Delsarte–Yudin and Cohn–Woo three-point bounds for 44 particles on the sphere S⁹ with the Riesz repulsion 1/r⁴

N = 44 classical particles lie on the unit sphere in ℝ¹⁰, and r is the chord between two. The energy E sums 1/r⁴ over all 946 pairs, and E₀ is its minimum.

Bounds are rounded outwards (lower ones down, upper ones up). The percentages that pairs and triples leave or close come from the printed bounds.

With t = x·y = 1 − r²/2, a pair has f(t) = 1/(2 − 2t)². The zonal polynomials of S⁹ are P₁ = t, P₂ = (10t² − 1)/9, P₃ = (4t³ − t)/3, P₄ = (56t⁴ − 24t² + 1)/33, … By the addition theorem, each structure factor S_k = 1 + (1/22) Σ_pairs P_k(t) is a sum of squares. For h = Σ c_k P_k,
E = 968 c₀ − 22 h(1) + Σ_pairs (f − h) + 22 Σ_(k≥1) c_k S_k,
so E₀ ≥ 968 c₀ − 22 h(1) if h ≤ f and c₁, c₂, … ≥ 0.

Where should h touch f? The uniform moments are ⟨t^j⟩ = 0, 1/10, 0, 1/40, … If S₁ to S_m vanished, a particle's 43 partners would have Σ t^j = 44⟨t^j⟩ − 1 = −1, 17/5, −1, 1/10, … up to j = m. Rule m, the Gauss or Radau quadrature for these sums, puts w partners at each root t of a polynomial. As f's derivatives are nonnegative, its Hermite interpolant there is an h ≤ f. Each has c_k ≥ 0, and proves E₀ ≥ 22 Σ w f. The last column is the rule's own 1 + Σ w P_(m+1)(t), which no real configuration can make negative. All entries are calculated from the unrounded t and w.
m | polynomial | t (w) | f(t) | lower bound | S_(m+1)
1 | 43t + 1 | −0.023 (43) | 0.2388 | 225.8 | −3.8
2 | (t + 1)(35t − 2) | −1 (3.27), 2/35 (39.73) | 0.06250, 0.2812 | 250.2 | −3.0
3 | 55t² + 15t − 4 | −0.439 (13.45), 0.166 (29.55) | 0.1208, 0.3593 | 269.29 | 0.71
At m = 4 the rule needs w = −1.4 at t = −1. Rule 3 has S₅ = 1.8, S₆ = 1.1, S₇ = 0.60, S₈ = 1.0, S₉ = 1.2, and nothing negative up to k = 16, so by duality those degrees add nothing.

For an explicit h of degree 3, round the nodes to −0.45, −0.45, 0.15, 0.15 (doubled where h is tangent). Calculated unrounded and shown to 5 decimals, f's divided differences are
order 0: 0.11891, 0.11891, 0.34602, 0.34602
order 1: 0.16401, 0.37852, 0.81417
order 2: 0.35753, 0.72607
order 3: 0.61424
h = 0.11891 + 0.16401(t + 0.45) + 0.35753(t + 0.45)² + 0.61424(t + 0.45)²(t − 0.15)
= 0.24645 + 0.52724t + 0.81821t² + 0.61424t³
= 0.32827 + 0.6808 P₁ + 0.73639 P₂ + 0.46068 P₃.
Here f − h = (t + 0.45)²(t − 0.15)² f⁽⁴⁾(ξ)/24 ≥ 0, h(1) = 2.20614 and E₀ ≥ 269.2.

Could real particles follow rule 3? Call its shells A, B. The polynomials ℓ_a = Σ ℓ_ak P_k that are 1 on shell a and 0 on the others are 0.2744 − 1.6546 P₁, 0.7256 + 1.6546 P₁. Sums of their products would be uniform averages, so a pair in shell c, at t, would carry 44 Σ ℓ_ak ℓ_bk P_k(t)/n_k − ℓ_a(1)δ_bc − ℓ_b(1)δ_ac triangles with the other sides a and b, where n_k = 1, 10 counts harmonics. The table uses the unrounded t and ℓ.
ab on c | Gram determinant | count
AA on A | 0.254 | 0.79
AB on A | 0.652 | 11.663
BB on A | 0.729 | 17.885
AA on B | 0.652 | 5.31
AB on B | 0.729 | 8.143
BB on B | 0.927 | 20.404
The counts aren't all integers. About one particle, each of its B partners would see others at azimuthal cosines −0.479 (×8.143), 0.142 (×20.404), so (from the unrounded values) their structure factors on S⁸ would start 0, 0, 0.22, 0.97, 1.67, 0.95.

For three distinct particles x, y, z let u = x·y, v = x·z, p = y·z − uv and q = (1 − u²)(1 − v²). The zonal polynomials of the azimuths about x become Q₀ = 1, Q₁ = p, Q₂ = (9p² − q)/8, Q₃ = (11p³ − 3pq)/8, Q₄ = (143p⁴ − 66p²q + 3q²)/80, Q₅ = (39p⁵ − 26p³q + 3pq²)/16, … Averaged over triples, M_k[i, j] = 42⟨u^i v^j Q_k⟩ + ⟨u^(i+j) (1 − u²)^k⟩ is positive semidefinite, by the same addition theorem, and the Gram determinant requires q ≥ p². A semidefinite program adds this up to total degree D, and interval arithmetic verifies its bound.
D | moments | nearest shells t (w) with w > 0.06, uncertified | lower bound | seconds
6 | 22 | −0.44 (13.5), 0.17 (29.5) | no gain | 0.3
8 | 40 | −0.44 (13.5), 0.17 (29.5) | no gain | 0.4
10 | 66 | −0.44 (13.5), 0.17 (29.5) | no gain | 0.6
12 | 101 | −0.44 (13.5), 0.17 (29.5) | no gain | 1.6

The best of 1000 numerical descents has, numerically, 13 kinds of site, with t from −0.609 to 0.273. Its verified energy gives 269.29 ≤ E₀ ≤ 271.20. Random positions average 378.4, so the correlation energy (the amount that the upper bound saves) is 107.2. Pairs alone leave 1.8% of the correlation energy. Triples close 0% of that at D = 6, 0% at D = 8, 0% at D = 10 and 0% at D = 12, leaving 1.8%.